Testing the textbook uncertainty estimate for a Coulomb-plus-quartic potential in three dimensions

(a) A particle in three dimensions has H = −∇² + V with V = 4r⁴ − 4/r (ħ²/2m = 1). E₀ is its lowest energy. The kinetic energy here is at least (9/4)/⟨r²⟩. Let C be the minimum over s > 0 of F = 9/(4s²) + V(s). Prove or refute the claim E₀ ≥ C.
(b) E₀ is its lowest energy with angular momentum ℓ = 2. The kinetic energy here is at least (49/4)/⟨r²⟩. Let C be the minimum over s > 0 of F = 49/(4s²) + V(s). The rest is as in (a).
(c) E₀ is its lowest energy with angular momentum ℓ = 3. The kinetic energy here is at least (81/4)/⟨r²⟩. Let C be the minimum over s > 0 of F = 81/(4s²) + V(s). The rest is as in (a).

Bounds, including those on C, are rounded outwards (lower ones down, upper ones up). Gaps and percentages come from the rounded numbers as printed.

(a) The ground state has no node, so work among radial states. Here ∇²ψ = ψ″ + 2ψ′/r, with weight r².

Jensen's inequality would settle it if V were convex in r², but −4/r is concave in it. Here F = 4s⁴ − 4/s + 9/(4s²), and
  s²(F + 1/5) = 4s⁶ + s²/5 − 4s + 9/4 = (s − 2/3)²(4s⁴ + 16s³/3 + 16s²/3 + 128s/27 + 61/405) + 4(s − 299/405)² + 1889/656100 ≥ 0
while F(2/3) = 64/81 − 6 + 81/16 = −191/1296 < −0.14. So C is at most that, and at least −1/5 = −0.2.

The state ψ = e^(−a²r²/2) has ⟨rⁿ⁺²⟩/⟨rⁿ⟩ = (n + 3)/(2a²) and ⟨r⟩ = 2/(√π·a), and kinetic energy 3a²/2. So ⟨H⟩ = 3a²/2 + 15/a⁴ − 8a/√π, which has a minimum near a = 2.05, and a = 2 gives E₀ ≤ 6 + 15/16 − 16/√π = 111/16 − 16/√π < −2.08. That is less than C, so the claim is false.

A valid lower bound. For real W(r), integrating ‖ψ′ + Wψ‖² by parts gives H = A†A + U, with A = d/dr + W and U = V + div W − W², where div W = W′ + 2W/r (it is enough to treat ψ that vanish near r = 0). As A†A ≥ 0, E₀ ≥ inf U, and a number lies under U if the difference can be written with no negative term. With W = a, U = 4r⁴ − a² + (2a − 4)/r, and inf U is largest near a = 2.17. For W = 2,
  div W = 4/r and W² = 4
  U = 4r⁴ − 4
  U + 4 = 4r⁴ ≥ 0
so E₀ ≥ −4.

So −4.00 ≤ E₀ ≤ −2.08, a gap of 28% of the kinetic energy (6.98). Numerically (uncertified) E₀ ≈ −2.498. On the same scale the lower bound misses it by 22%, and the upper by 6.0%. C ≈ −0.165 lies above the numerical E₀ by 33% of that scale.

(b) Writing ψ = r²Yf(r), with Y a spherical harmonic, makes f a radial function in 7 dimensions, with ∇²f = f″ + 6f′/r and weight r⁶.

Jensen's inequality would settle it if V were convex in r², but −4/r is concave in it. Here F = 4s⁴ − 4/s + 49/(4s²), and
  s²(F − 145/12) = 4s⁶ − 145s²/12 − 4s + 49/4 = s(s − 21/20)²(4s³ + 42s²/5 + 1323s/100 + 9261/500) + (293443/24000)(s − 1)² + 19847s/600000 + 557/24000 ≥ 0
while F(1) = 4 − 4 + 49/4 = 49/4 = 12.25. So C is at most that, and at least 145/12 > 12.083.

For real W(r), integrating ‖f′ + Wf‖² by parts gives H = A†A + U, with A = d/dr + W and U = V + div W − W², where div W = W′ + 6W/r (it is enough to treat f that vanish near r = 0). With W = br² + a, U = (4 − b²)r⁴ − 2abr² + 8br − a² + (6a − 4)/r, and inf U is largest near a = 1.47 and b = 1.93. For W = 19r²/10 + 3/2,
  div W = 76r/5 + 9/r and W² = 361r⁴/100 + 57r²/10 + 9/4
  U = 39r⁴/100 − 57r²/10 + 76r/5 − 9/4 + 5/r
  r(U − 63/5) = 39r⁵/100 − 57r³/10 + 76r²/5 − 297r/20 + 5 = (r − 1)²[(r − 3/2)²(39r/100 + 436/225) + 11r²/900 + 487r/1200] + (r − 4/5)² ≥ 0
so E₀ ≥ 63/5 = 12.6. That exceeds C, so the claim is true here.

Upper bound. The mean energy of any trial state is at least E₀. The state f = e^(−a²r²/2) has ⟨rⁿ⁺²⟩/⟨rⁿ⟩ = (n + 7)/(2a²) and ⟨r⟩ = 16/(5√π·a), and kinetic energy 7a²/2. So ⟨H⟩ = 7a²/2 + 63/a⁴ − 64a/(15√π), which has a minimum near a = 1.88, and a = 15/8 gives E₀ ≤ 1575/128 + 28672/5625 − 8/√π < 12.889.

So 12.600 ≤ E₀ ≤ 12.889, a gap of 2.3% of the kinetic energy (12.3). Numerically (uncertified) E₀ ≈ 12.8434. On the same scale the lower bound misses it by 2.0%, and the upper by 0.37%. C ≈ 12.1591 lies below the numerical E₀ by 5.6% of that scale.

(c) Writing ψ = r³Yf(r), with Y a spherical harmonic, makes f a radial function in 9 dimensions, with ∇²f = f″ + 8f′/r and weight r⁸.

Jensen's inequality would settle it if V were convex in r², but −4/r is concave in it. Here F = 4s⁴ − 4/s + 81/(4s²), and
  s²(F − 56/3) = 4s⁶ − 56s²/3 − 4s + 81/4 = s(s − 7/6)²(4s³ + 28s²/3 + 49s/3 + 686/27) + (5957/324)(s − 18751/17871)² + 38723/4342653 ≥ 0
while F(7/6) = 2401/324 − 24/7 + 729/49 < 18.86. So C is at most that, and at least 56/3 > 18.66.

For real W(r), integrating ‖f′ + Wf‖² by parts gives H = A†A + U, with A = d/dr + W and U = V + div W − W², where div W = W′ + 8W/r (it is enough to treat f that vanish near r = 0). With W = br² + a, U = (4 − b²)r⁴ − 2abr² + 10br − a² + (8a − 4)/r, and inf U is largest near a = 1.55 and b = 1.95. For W = 23r²/12 + 19/12,
  div W = 115r/6 + 38/(3r) and W² = 529r⁴/144 + 437r²/72 + 361/144
  U = 47r⁴/144 − 437r²/72 + 115r/6 − 361/144 + 26/(3r)
  r(U − 39/2) = 47r⁵/144 − 437r³/72 + 115r²/6 − 3169r/144 + 26/3 = (r − 1)²[(r − 2)²(47r/144 + 47/24) + 23r/16 + 5/16] + (3/16)(r − 5/3)² ≥ 0
so E₀ ≥ 39/2 = 19.5. That exceeds C, so the claim is true here.

Upper bound. The state f = e^(−a²r²/2) has ⟨rⁿ⁺²⟩/⟨rⁿ⟩ = (n + 9)/(2a²) and ⟨r⟩ = 128/(35√π·a), and kinetic energy 9a²/2. So ⟨H⟩ = 9a²/2 + 99/a⁴ − 128a/(35√π), which has a minimum near a = 1.92, and a = 19/10 gives E₀ ≤ 3249/200 + 990000/130321 − 1216/(175√π) < 19.93.

So 19.50 ≤ E₀ ≤ 19.93, a gap of 2.6% of the kinetic energy (16.5). Numerically (uncertified) E₀ ≈ 19.837. On the same scale the lower bound misses it by 2.0%, and the upper by 0.56%. C ≈ 18.828 lies below the numerical E₀ by 6.1% of that scale.